Handy–Bessis bounds for the asymmetric double well 0.1x⁴ − 2x² − 0.5x

A particle on the whole line has H = ½p² + V, with V = 0.1x⁴ − 2x² − 0.5x and ħ = m = 1. V has a local minimum of −11.6 at x ≈ 3.22; a local minimum of −8.43 at x ≈ −3.10; a local maximum of 0.0313 at x ≈ −0.125. Bound the lowest level, E₀.

Bounds, including derived ones, are rounded outwards (lower ones down, upper ones up). Widths come from the printed numbers.

The lowest state has no node, so μₜ = ∫xᵗψ dx are the moments of a positive measure. For a test function h, (H − E)h = R with
  R = −0.5h″ + (0.1x⁴ − 2x² − 0.5x − E)h.
At E = E₀, ∫Rψ dx = 0. Taking h = xᵗ gives
  0.1μₜ₊₄ − 2μₜ₊₂ − 0.5μₜ₊₁ − Eμₜ − 0.5t(t − 1)μₜ₋₂ = 0
With μ₀ = 1, in terms of E, μ₁, μ₂ and μ₃,
  μ₄ = 10E + 5μ₁ + 20μ₂
  μ₅ = 10Eμ₁ + 5μ₂ + 20μ₃
  μ₆ = 10 + 200E + 100μ₁ + 400μ₂ + 10Eμ₂ + 5μ₃
  μ₇ = 50E + 55μ₁ + 200Eμ₁ + 200μ₂ + 400μ₃ + 10Eμ₃

Their Hankel matrix must be positive. For instance,
  μ₂μ₄ − μ₃² = 10Eμ₂ + 5μ₁μ₂ + 20μ₂² − μ₃² ≥ 0
Where that fails, some h has R > 0, which the integral above forbids at E₀. At E = −11,
  h = x⁴ − 13x³ + 60x² − 116x + 83
  h″ = 12x² − 78x + 120
  R = 0.1x⁸ − 1.3x⁷ + 4x⁶ + 13.9x⁵ − 94.2x⁴ + 59x³ + 546x² − 1278.5x + 853
R is positive, with minimum 0.34 at x ≈ 3.21. As h > 0 too, the local energy E + R/h exceeds E, and E₀ > −11 (Barta).
At E = −9.6,
  h = x⁸ − 15x⁷ + 80x⁶ − 180x⁵ + 270x⁴ − 1180x³ + 3930x² − 5680x + 3050
  h″ = 56x⁶ − 630x⁵ + 2400x⁴ − 3600x³ + 3240x² − 7080x + 7860
  R = 0.1x¹² − 1.5x¹¹ + 6x¹⁰ + 11.5x⁹ − 115.9x⁸ + 58x⁷ + 683x⁶ + 244x⁵ − 5573x⁴ − 133x³ + 32848x² − 52513x + 25350
R is positive, with minimum 4.5 at x ≈ 3.74. Here h changes sign at x ≈ 1.93 and 4.17. Kept only where h < 0, so that hR < 0, the test function is a trial state of energy below E, so E₀ < −9.6.
The table has the best bounds found as more moments are used, each with an exactly checked h. Diagonalization guides the search for E. The interval's width is relative to the first excitation energy, E₁ − E₀ ≈ 2.76.

moments up to | matrix size | E₀ | width | seconds
x⁴ | 3 | ≥ −11.6 | — | 0.03
x⁶ | 4 | ≥ −11.6 | — | 0.02
x⁸ | 5 | ≥ −10.8 | — | 0.03
x¹⁰ | 6 | [−10.7, −9.4] | 0.47 | 0.04
x¹² | 7 | [−10.37, −9.73] | 0.23 | 0.04
x¹⁴ | 8 | [−10.28, −10.00] | 0.10 | 0.03
x¹⁶ | 9 | [−10.26, −10.09] | 0.062 | 0.05
x²⁰ | 11 | [−10.183, −10.143] | 0.014 | 0.07
x²⁴ | 13 | [−10.1697, −10.159] | 0.0039 | 0.08
x²⁸ | 15 | [−10.1672, −10.1647] | 9.1×10⁻⁴ | 0.1
x³² | 17 | [−10.16592, −10.16531] | 2.2×10⁻⁴ | 0.2
x⁴⁰ | 21 | [−10.165615, −10.165584] | 1.1×10⁻⁵ | 0.4

Any positive factor may multiply both the measure and the test function, which changes the recursion. With moments up to x²⁰, and factors scaled to the diagonalized state's size:

factor | E₀ | width
exp(−0.01x²) | [−10.181, −10.143] | 0.014
exp(−0.03x²) | [−10.177, −10.142] | 0.013
exp(−0.06x²) | [−10.175, −10.143] | 0.012

With the factor exp(−0.06x²),
  R = −0.5h″ + 0.12xh′ + (0.1x⁴ − 2.0072x² − 0.5x + 0.06 − E)h
  0.1μₜ₊₄ − 2.0072μₜ₊₂ − 0.5μₜ₊₁ + [0.06(2t + 1) − E]μₜ − 0.5t(t − 1)μₜ₋₂ = 0
At E = −10.5,
  h = x⁸ − 50x⁷ + 1000x⁶ − 9000x⁵ + 42000x⁴ − 108900x³ + 159500x² − 124690x + 41396
  h′ = 8x⁷ − 350x⁶ + 6000x⁵ − 45000x⁴ + 168000x³ − 326700x² + 319000x − 124690
  h″ = 56x⁶ − 2100x⁵ + 30000x⁴ − 180000x³ + 504000x² − 653400x + 319000
  R = 0.1x¹² − 5x¹¹ + 97.9928x¹⁰ − 800.14x⁹ + 2229.32x⁸ + 6104.8x⁷ − 52600.4x⁶ + 85725.08x⁵ + 187121.2x⁴ − 928660.232x³ + 1449854.9488x² − 1025687.2x + 277641.76
R is positive, with minimum 4.4 at x ≈ 3.16. Also h > 0, so E₀ > −10.5.
At E = −9.9,
  h = x⁸ − 20x⁷ + 167x⁶ − 760x⁵ + 2072x⁴ − 3505x³ + 3648x² − 2185x + 598
  h′ = 8x⁷ − 140x⁶ + 1002x⁵ − 3800x⁴ + 8288x³ − 10515x² + 7296x − 2185
  h″ = 56x⁶ − 840x⁵ + 5010x⁴ − 15200x³ + 24864x² − 21030x + 7296
  R = 0.1x¹² − 2x¹¹ + 14.6928x¹⁰ − 36.356x⁹ − 107.0824x⁸ + 875.472x⁷ − 1658.5584x⁶ − 1824.864x⁵ + 13616.7144x⁴ − 26009.868x³ + 24669.7944x² − 11808.8x + 2308.08
R is positive, with minimum 1.2 at x ≈ 3.63. Here h changes sign at x ≈ 1.76 and 4.21, so E₀ < −9.9.

moments up to | E₀ with this factor | width | seconds
x⁴ | ≥ −11.7 | — | 0.02
x⁶ | [−11.5, 0.2] | 4.2 | 0.04
x⁸ | [−10.9, −0.3] | 3.8 | 0.05
x¹⁰ | [−10.53, −8.9] | 0.59 | 0.04
x¹² | [−10.43, −9.96] | 0.17 | 0.05
x¹⁴ | [−10.23, −9.98] | 0.091 | 0.05
x¹⁶ | [−10.23, −10.130] | 0.036 | 0.07
x²⁰ | [−10.175, −10.143] | 0.012 | 0.1
x²⁴ | [−10.1693, −10.1627] | 0.0024 | 0.1
x²⁸ | [−10.1666, −10.1649] | 6.2×10⁻⁴ | 0.2
x³² | [−10.16571, −10.16534] | 1.3×10⁻⁴ | 0.3
x⁴⁰ | [−10.165608, −10.165591] | 6.2×10⁻⁶ | 0.5

Let E* be the lowest level for V = 0.1x⁴ − 2x² − 0.25x. With test functions exp(−0.06x²) h,
  R = −0.5h″ + 0.12xh′ + (0.1x⁴ − 2.0072x² − 0.25x + 0.06 − E)h
  0.1μₜ₊₄ − 2.0072μₜ₊₂ − 0.25μₜ₊₁ + [0.06(2t + 1) − E]μₜ − 0.5t(t − 1)μₜ₋₂ = 0
  μ₄ = −0.6 + 10E + 2.5μ₁ + 20.072μ₂
  μ₅ = −1.8μ₁ + 10Eμ₁ + 2.5μ₂ + 20.072μ₃
  μ₆ = (−63850 + 6272500E + 1568125μ₁ + 12496412μ₂ + 312500Eμ₂ + 78125μ₃)/31250
At E = −9.9,
  h = x⁶ − 10x⁵ + 30x⁴ − 30x³ + 90x² − 350x + 384
  h′ = 6x⁵ − 50x⁴ + 120x³ − 90x² + 180x − 350
  h″ = 30x⁴ − 200x³ + 360x² − 180x + 180
  R = 0.1x¹⁰ − x⁹ + 0.9928x⁸ + 16.822x⁷ − 38.036x⁶ − 87.884x⁵ + 163.452x⁴ + 470.42x³ + 54.7352x² − 3534x + 3734.64
R is positive, with minimum 0.89 at x ≈ 3.22. Also h > 0, so E* > −9.9.
Moments up to x⁴⁰ put E* in [−9.384567, −9.384545], and E* − E₀ in [0.781024, 0.781063].